Three electrons on a ring with a lattice of four wells

Three electrons (ħ = m = 1) move in the continuum on a ring of circumference 10, with −5 ≤ x ≤ 5, in the potential v(x) = −0.5 cos(πx/1.25). They have the softened Coulomb repulsion w(r) = 1/√(r² + 1) along the chord r = (10/π)|sin(πΔx/10)|. E is the lowest doublet without flux. What does a flux Φ of half a quantum do?

Bounds, including those on w and one-electron levels, are rounded outwards (lower ones down, upper ones up). Tabulated gaps come from the printed numbers.

The lowest one-electron levels are:
Φ | orbital | free wavenumber | energy to first order in v | certified at least
0 | 1 | 0 | 0 + 0 | −0.040
0 | 2, 3 | ±(1/5)π | 0.197 + 0 ± 0 | 0.145, 0.145
0 | 4, 5 | ±(2/5)π | 0.790 + 0 ± 0.250 | 0.530, 1.029
½ | 1, 2 | ±(1/10)π | 0.049 + 0 ± 0 | 0.007, 0.007
½ | 3, 4 | ±(3/10)π | 0.444 + 0 ± 0 | 0.360, 0.360
Dropping w gives E ≥ −2 × 0.040 + 0.145 = 0.065, and w ≥ w(10/π) ≥ 0.299 for each of three pairs raises that to 0.962.

A preliminary trial state gives E ≤ 1.36. Bazley's inequality w ≥ P[P(w + c)⁻¹P]⁻¹P − c holds for any projection P and shift c > 0. If P keeps the orbital products with energy under the cutoff 1.36 + 3c, all others stay at or above 1.36, and a finite matrix gives the bound. Projected singly, the pairs in the orbitals (1,1,2), even or odd under exchange, would trade means for harmonic means:
pair | number | ⟨w⟩ | 1/⟨1/(w + 0.15)⟩ − 0.15
(1,1) even | 1 | 0.502 | 0.444
(1,2) odd | 1.5 | 0.502 − 0.141 ≈ 0.361 | 0.350
(1,2) even | 0.5 | 0.502 + 0.141 ≈ 0.643 | 0.581
First order is about 0.065 + 0.502 + 1.5 × 0.361 + 0.5 × 0.643 ≈ 1.430. The cutoff 1.81 keeps 37 doublets and gives 1.347.

Rayleigh–Ritz gives upper bounds, and gaps are relative to w's effect, 1.29.
c | cutoff | states | lower | upper | gap | time
0.15 | 1.81 | 37 | 1.3475 | 1.3540 | 0.50% | 50 ms
0.7 | 3.46 | 102 | 1.35116 | 1.35189 | 0.057% | 60 ms
2 | 7.36 | 319 | 1.351639 | 1.351684 | 0.0035% | 90 ms
5 | 16.36 | 1052 | 1.3516691 | 1.3516710 | 0.00015% | 0.95 s
So 1.3516691 ≤ E ≤ 1.3516710. Even without w, the enclosures of the orbital energies would leave a gap of 6.3×10⁻⁷.

The same method encloses the other states.
state | bound without w | main orbitals and weight | lower | upper | minus E
lowest quartet at Φ = 0 | 0.250 | degenerate | 1.4052663 | 1.4052680 | [0.0535953, 0.0535989]
lowest doublet at Φ = ½ | 0.021 | degenerate | 1.3074550 | 1.3074569 | [−0.0442160, −0.0442122]
lowest quartet at Φ = ½ | 0.374 | degenerate | 1.5303199 | 1.5303215 | [0.1786489, 0.1786524]
The flux lowers the ground state by between 0.0442122 and 0.0442160. The ground state is a doublet at both fluxes.

Other repulsions give:
w | ground state at Φ = 0 | at Φ = ½ | shift
0.1/√(r² + 1) | doublet [0.20302, 0.20304] | doublet [0.15849, 0.15850] | [−0.04455, −0.04452]
0.25/√(r² + 1) | doublet [0.40263, 0.40264] | doublet [0.35810, 0.35811] | [−0.04454, −0.04452]
0.5/√(r² + 1) | doublet [0.72696, 0.72698] | doublet [0.68250, 0.68252] | [−0.04448, −0.04444]
1.5/√(r² + 1) | doublet [1.95425, 1.95427] | doublet [1.91028, 1.91030] | [−0.04399, −0.04395]